A ground-state bootstrap for a spin-½ chain with XXZ, ZX, ZZ and X terms

Each site n ∈ ℤ has a spin ½, with Pauli matrices Xₙ, Yₙ, Zₙ, and

H = Σₙ [XₙXₙ₊₁Zₙ₊₂ + ZₙXₙ₊₁ + 0.5 ZₙZₙ₊₁ + 0.75 Xₙ].

Without a trial state, bound ⟨Xₙ⟩ and the energy per site, e, in every translation-invariant ground state.

Bounds are rounded outwards (lower ones down, upper ones up). Widths and percentages come from the printed bounds.

A ground state is stationary and no local operator A can lower its energy, so ⟨[H, A]⟩ = 0 and ⟨A†[H, A]⟩ ≥ 0. Here

[H, Xₙ] = 2i(0.5Zₙ₋₁Yₙ + YₙXₙ₊₁ + 0.5YₙZₙ₊₁ + Xₙ₋₂Xₙ₋₁Yₙ),
[H, Yₙ] = 2i(0.75Zₙ − 0.5Zₙ₋₁Xₙ + Zₙ₋₁Zₙ − XₙXₙ₊₁ − 0.5XₙZₙ₊₁ − Xₙ₋₂Xₙ₋₁Xₙ + Xₙ₋₁ZₙZₙ₊₁ + ZₙXₙ₊₁Zₙ₊₂),
[H, Zₙ] = 2i(−0.75Yₙ − Zₙ₋₁Yₙ − Xₙ₋₁YₙZₙ₊₁ − YₙXₙ₊₁Zₙ₊₂).

A semidefinite program over locally translation-invariant density matrices on four spins gives only ⟨Xₙ⟩ ≥ −1. Each line adds one equation, or the real part of one inequality, rescaled and with its strings translated to the origin. It was picked for its gain and brevity, from up to 12 violated ones tried at that step. Its value at the previous optimum and the program's new bound follow.
- A = Z₁Y₂X₃: ⟨2X₁X₂ + 3Y₁Y₂X₃ − 4Y₁Z₂Y₃ − 3Z₁Z₂X₃ − 4Z₁Z₂Z₄ − 2Z₁Y₂Y₃Z₄⟩ = 0 (was 2.00), and now ⟨Xₙ⟩ ≥ −0.948.
- A = Z₁ − iX₁Y₂ − iZ₁Y₂: ⟨6X₁ − 3Z₁ + 4X₁X₂ + 2X₁Z₂ + 10Z₁X₂ − 4X₁X₂X₃ + 14X₁X₂Z₃ + 4X₁Z₂X₃ + 4X₁Z₂Z₃ − 4Z₁Z₂Z₃⟩ ≤ 0 (was 2.94), and now ⟨Xₙ⟩ ≥ −0.913.
- A = 3X₂ − iZ₁Y₂: ⟨3X₁ + 24Z₁X₂ + 20Z₁Z₂ + 12Z₁X₃ + 6Z₁Z₃ + 20X₁X₂Z₃⟩ ≤ −6 (was −1.60), and now ⟨Xₙ⟩ ≥ −0.893.
- A = Z₁Y₂: ⟨2X₁ − 4Z₁ + 3Y₁Y₂ − 3Z₁Z₂ + 4Z₁X₂X₃ + 2Z₁X₂Z₃ + 4Z₁Y₂Y₃ − 4Z₁Z₂X₃Z₄⟩ = 0 (was −0.34), and now ⟨Xₙ⟩ ≥ −0.889.

Starting afresh from ⟨Xₙ⟩ ≤ 1:
- A = Y₁X₂: ⟨4X₁ − 3Z₁X₂ − 4Z₁Z₃ − 4Y₁Y₂X₃ − 2Y₁Y₂Z₃ + 2Z₁X₂X₃ − 4Z₁Z₂X₃ + 4X₁X₂X₃X₄⟩ = 0 (was 8.00), and now ⟨Xₙ⟩ ≤ 0.781.
- A = Z₂ + 2iZ₁Y₂ + Z₁Z₂: ⟨41X₁ + 28Z₁ + 12X₁X₂ + 16X₁Z₂ + 66Z₁X₂ + 16Z₁Z₂ + 32X₁X₂Z₃ + 16Z₁X₂X₃ + 16Z₁X₃Z₄ + 8Z₁X₂X₃Z₄⟩ ≤ −28 (was 126.85), and now ⟨Xₙ⟩ ≤ 0.740.
- A = Z₁Y₂: ⟨2X₁ − 4Z₁ + 3Y₁Y₂ − 3Z₁Z₂ + 4Z₁X₂X₃ + 2Z₁X₂Z₃ + 4Z₁Y₂Y₃ − 4Z₁Z₂X₃Z₄⟩ = 0 (was 2.12), and now ⟨Xₙ⟩ ≤ 0.641.
- A = Z₂ + iZ₁Y₂: ⟨9X₁ + 6Z₁ + 16Z₁X₂ + 4Z₁Z₂ + 12X₁X₂Z₃ + 8Z₁X₃Z₄⟩ ≤ −8 (was −6.39), and now ⟨Xₙ⟩ ≤ 0.593.

Starting afresh from e ≤ 1.726:
- A = 2Y₁Y₂ − iY₁Z₂: ⟨15X₁ + 6X₁X₂ + 8X₁Z₂ + 18Z₁X₂ + 10Z₁Z₂ + 22X₁X₂Z₃ + 8Z₁X₂X₃ + 4Z₁Z₂X₃ + 8X₁X₂Z₃X₄⟩ ≤ −6 (was 50.19), and now e ≤ 0.452.
- A = Z₂ + iZ₁Y₂: ⟨9X₁ + 6Z₁ + 16Z₁X₂ + 4Z₁Z₂ + 12X₁X₂Z₃ + 8Z₁X₃Z₄⟩ ≤ −8 (was 6.79), and now e ≤ 0.005.
- A = Y₁ + iX₁X₂: ⟨3X₁ + 16Z₁X₂ + 8Z₁Z₂ + 4Z₁X₃ + 20X₁X₂Z₃ + 8X₁Y₂Y₃ + 8X₁X₂X₄⟩ ≤ −8 (was 5.36), and now e ≤ −0.061.

The state may be averaged over complex conjugation and over the Pauli strings that commute with H, which settles many equations. With the remaining ones that fit the window (for single strings A within it), and the inequalities of all A on k adjacent spins, the bounds are as follows. Widths are those of e, relative to the estimate |e| ≈ 1.38233 from the trial state below.

spins | k | equations | ⟨Xₙ⟩ | e | width / |e| | time
3 | 1 | 1 | −1 to 0.786 | −1.627 to 0.251 | 136% | 0.05 s
4 | 2 | 6 | −0.777 to 0.345 | −1.600 to −0.594 | 73% | 0.09 s
5 | 3 | 28 | −0.579 to −0.074 | −1.4270 to −1.015 | 30% | 1 s
6 | 3 | 121 | −0.551 to −0.125 | −1.415 to −1.051 | 26% | 20 s

A matrix-product state of bond dimension 32 has ⟨Xₙ⟩ = −0.3308 and proves e ≤ −1.38233. On five spins:

conditions | ⟨Xₙ⟩
equations only | −0.867 to 0.757
equations, k = 1 | −0.867 to 0.573
equations, k = 2 | −0.757 to 0.166
equations, k = 3 | −0.579 to −0.074
e ≤ −1.38233 only | −0.492 to −0.185
equations, k = 3, e ≤ −1.38233 | −0.438 to −0.232

The interval from commutators, of width 0.505, is 1.6 times wider than the one from the trial energy, of width 0.307. On five spins positivity alone gives e ≥ −1.4344, and commutators raise that to −1.4270, closing about 14% of its gap to −1.38233. Without a trial state, the best bounds are −0.551 ≤ ⟨Xₙ⟩ ≤ −0.125 and −1.415 ≤ e ≤ −1.051. They come from the first table's row for six spins. The programs' certificates are not printed.